H at 3 bohr from a metal, m = 1: a lower bound from the local energy, built term by term

An electron is kept in z > 0 by a hard wall, and is at distance b from a nucleus B of charge 1, fixed on the z axis at z = 3. Its distance from B's mirror image A is a. The medium behind the wall gives each charge an image of −1 times that charge. E is the lowest level with angular momentum 1 about the z axis. In atomic units, without the constant Coulomb energy between A and B,
  H = −∇²/2 + V, with V = 1/a − 1/b − 1/(4z).
A large variational calculation gives E ≈ −0.056932 (computed), and the continuum for this symmetry starts at −0.03125. The task is to prove a lower bound without a basis set.

The configurations are 0 ≤ a − b ≤ 6 ≤ a + b. Let c = (a² + b² − 36)/(2ab), the cosine of the angle between the directions to A and B. Also z = (a² − b²)/12. The lowest state is unique and has no nodes beyond those that its symmetry forces, so it is χ times a function of a and b, where χ = x + iy. As ∇²χ = 0, ∇²(χf) = χΔf, where Δf = ∇²f + 2∇χ·∇f/χ. Then
  |∇a|² = 1, |∇b|² = 1, ∇a·∇b = c, Δa = 4/a, Δb = 4/b.

The local energy of φ = χ exp(−S) is
  W = Hφ/φ = V + ΔS/2 − |∇S|²/2.
For any state ψ of this form, integration by parts gives ⟨ψ|H − W|ψ⟩ = ∫|∇ψ − ψ∇φ/φ|²/2 ≥ 0, so E ≥ inf W (Barta's inequality). Here S must be finite inside the region. It may have cusps, but no kink across a surface, which would add a delta function to W. W is concave in the coefficients of S, so optimizing them is a convex problem with one constraint for each configuration, and only a few constraints are active. Adding a multiple of f to S changes W at the rate Δf/2 − ∇S·∇f. It can raise the best bound by at most its coefficient times the sum of these rates, weighted by the active constraints' Lagrange multipliers. Limits are for ε → 0⁺. Where W diverges, the constraint is that its leading coefficient is not negative, and the rates are those of that coefficient. The rates use the printed coefficients. Multipliers and optimized values are only computed. The multipliers add up to 1, apart from those where W diverges, and negligible ones are left out. “Proved” means that W ≥ the bound, with its denominators cleared, was verified rigorously for all configurations by Bernstein subdivision. Proved bounds are rounded down, and the gaps and their percentages come from the bounds and E as printed.

Start with S = αb + βa + γ ln(a² − b²), for which
  W = (2β + 1)/a + (2α − 1)/b − 1/(4z) − 2γa²/(a² − b²)² − 2γb²/(a² − b²)² + 4γabc/(a² − b²)² − (β + 2γa/(a² − b²))²/2 − (α − 2γb/(a² − b²))²/2 − c(α − 2γb/(a² − b²))(β + 2γa/(a² − b²)).
With γ = −0.4, β = 0.004 and α = 0.5, E ≥ −0.258 is proved, which leaves a gap of 0.20 to the computed E.
At the optimum, the active constraints are:
  (1) a = 1/ε + 3 + 2.8ε, b = 1/ε + 3 − 2.8ε (far away): W → −α²/2 − αβ − β²/2 − 225γ²/392 − 225γ/392 − 15/56, multiplier 0.78
  (2) a = 3.55, b = 2.45 (between A and B): multiplier 0.22
  (3) a = 6 + ε, b = ε (at B): εW → 2α − 1, multiplier 0.23
Constraint (2) lies on a = 3 + 0.5ℓ, b = 3 − 0.5ℓ for some ℓ, where
  W = −γ(6 + ℓ)²/(72ℓ²) − γ(36 − ℓ²)/(36ℓ²) − γ(6 − ℓ)²/(72ℓ²) − 1/(2ℓ) + 2(2β + 1)/(6 + ℓ) + 2(2α − 1)/(6 − ℓ) − (γ(6 + ℓ)/(6ℓ) + γ(6 − ℓ)/(6ℓ) − α + β)²/2.

Each new term comes from a scan of simple ones, with constants sized from the variational wave function. Every candidate in turn is added, with all the coefficients roughly optimized, and one is picked by how much of the gap it closes, with a penalty for a long Δf. The other candidates shown are sampled afterwards, favouring those that gain, but leaving out any that beat it or nearly tie. Pairs of the candidates shown are tried too, though some may be skipped. A pair is kept only if it looks clearly better than those tried that include the term picked and have no tiny coefficient. The search also tries dropping a term that it added earlier, or changing any constant in it. These tries are reported only when they are adopted.

Round 1. About 60 candidates are tried for a term δf, including these:
  f = b²/a, Δf = 10/a − 2b²/a³ − 4bc/a².
  f = ln(5 + b), Δf = 4/(b(5 + b)) − 1/(5 + b)².
  f = b(a − b)², Δf = 4a²/b − 20a − 8b²/a + 28b + 4ac − 8bc.
  f = (a − b)⁶, Δf = 24(a − b)⁵/a − 24(a − b)⁵/b + 60(1 − c)(a − b)⁴.
  f = (a − b)²/(10 + (a − b)²), Δf = 20(360 − 158a² + 316ab − 158b² − a⁴ + 4a³b − 6a²b² + 4ab³ − b⁴)/(ab(10 + a² − 2ab + b²)³).
  f = a/(a + b), Δf = 4/(a(a + b)) − 2(3 + c)/(a + b)² − 4a/(b(a + b)²) + 4a(1 + c)/(a + b)³.
  f = ln(20 + b²), Δf = 10/(20 + b²) − 4b²/(20 + b²)².
With all the coefficients optimized again:
  f | rates at (1), (2), (3) | weighted sum | best δ | bound
  b²/a | −0.50, −0.61, 0 | −0.52 | −0.27 | −0.201
  ln(5 + b) | 0, −0.064, 0.4 | 0.078 | 5.3 | −0.125
  b(a − b)² | 0, 17, 72 | 20 | 0.0068 | −0.208
  (a − b)⁶ | 0, 110, −93000 | −21000 | −0.0000022 | −0.237
  (a − b)²/(10 + (a − b)²) | 0, 0.56, −0.11 | 0.098 | 0.37 | −0.229
  a/(a + b) | 0, 0.16, −0.33 | −0.041 | −3.4 | −0.186
  ln(20 + b²) | 0, −0.056, 0 | −0.012 | −0.55 | −0.254
Keep ln(5 + b), so that S = αb + βa + γ ln(a² − b²) + δ ln(5 + b).
With δ = 5, γ = −0.5, β = 0.2 and α = −0.2, E ≥ −0.126 is proved, which leaves a gap of 0.069.
At the optimum, the active constraint is:
  (1) a = 1/ε + 3 + 3ε, b = 1/ε + 3 − 3ε (far away): W → −α²/2 − αβ − β²/2 − γ²/2 − γ/2 − 1/4, multiplier 1

Round 2. About 55 candidates are tried for a term ηf, including these:
  f = ln(50 + ab), Δf = 4a/(b(50 + ab)) + 4b/(a(50 + ab)) + 2c/(50 + ab) − a²/(50 + ab)² − b²/(50 + ab)² − 2abc/(50 + ab)².
  f = ln(20 + ab), Δf = 4a/(b(20 + ab)) + 4b/(a(20 + ab)) + 2c/(20 + ab) − a²/(20 + ab)² − b²/(20 + ab)² − 2abc/(20 + ab)².
  f = ln(20 + a² − b²), Δf = −144/(20 + a² − b²)².
  f = 1/(50 + a² − b²), Δf = 288/(50 + a² − b²)³.
  f = a² − b², Δf = 0.
With all the coefficients optimized again:
  f | rate at (1) | best η | bound
  ln(50 + ab) | 0 | no gain (meaning under about 1% of what is left to gain)
  ln(20 + ab) | 0 | no gain
  ln(20 + a² − b²) | 0.12 | 1.3 | −0.086
  1/(50 + a² − b²) | −0.00096 | −170 | −0.078
  a² − b² | 6 | 0.0054 | −0.104
Keep 1/(50 + a² − b²), so that S = αb + βa + γ ln(a² − b²) + δ ln(5 + b) + η/(50 + a² − b²).
With η = −170, δ = 3, γ = −1, β = 0.02 and α = 0.083, E ≥ −0.079 is proved, which leaves a gap of 0.022.
At the optimum, the active constraints are:
  (1) a = 8.9, b = 3.4: multiplier 0.47
  (2) a = 24.2, b = 23.6: multiplier 0.45
  (3) a = 3.85, b = 2.15 (between A and B): multiplier 0.08
  (4) a = 3 + 0.5ε, b = 3 − 0.5ε (at the wall, between A and B): ε²W → −2γ² − 2γ, multiplier 0.0053

Round 3. About 55 candidates are tried for a term ζf, including these:
  f = b²/(50 + b²), Δf = 10/(50 + b²) − 18b²/(50 + b²)² + 8b⁴/(50 + b²)³.
  f = a/(a + b).
  f = ln(50 + ab).
  f = ln(2 + b), Δf = 4/(b(2 + b)) − 1/(2 + b)².
With all the coefficients optimized again:
  f | rates at (1), (2), (3), (4) | weighted sum | best ζ | bound
  b²/(50 + b²) | 0.017, −0.0012, −0.00087, 0 | 0.0074 | 1.1 | −0.0723
  a/(a + b) | −0.0071, 0.00030, 0.11, 0 | 0.0056 | 1.3 | −0.0736
  ln(50 + ab) | 0.010, −0.010, 0.031, 0 | 0.0027 | 0.30 | −0.0772
  ln(2 + b) | 0.011, −0.0056, −0.069, 0 | −0.0029 | −1.3 | −0.0743
Keep b²/(50 + b²), so that S = αb + βa + γ ln(a² − b²) + δ ln(5 + b) + η/(50 + a² − b²) + ζb²/(50 + b²).
With ζ = 1.1, η = −136, δ = 2.6, γ = −1, β = 0.07 and α = 0.009, E ≥ −0.0728 is proved, which leaves a gap of 0.016.

So far, S = 0.009b + 0.07a − ln(a² − b²) + 2.6 ln(5 + b) − 136/(50 + a² − b²) + 1.1b²/(50 + b²)
gives E ≥ −0.0728. The gap is 7.9% of the first one, and 62% of the binding energy. Optimized, all the terms give −0.0723, and leaving out one that was added earlier would give:
  without ln(5 + b): −0.141
  without 1/(50 + a² − b²): −0.125

The search went further. Those steps are left out, as each gained little or was not proved, but they did lead to a better bound. The best one proved is E ≥ −0.0717, which leaves a gap of 0.015, and comes from
  S = −0.03b + 0.083a − ln(a² − b²) + 2.9 ln(5 + b) − 130/(50 + a² − b²) + b²/(50 + b²) − 0.00003(a − b)⁴.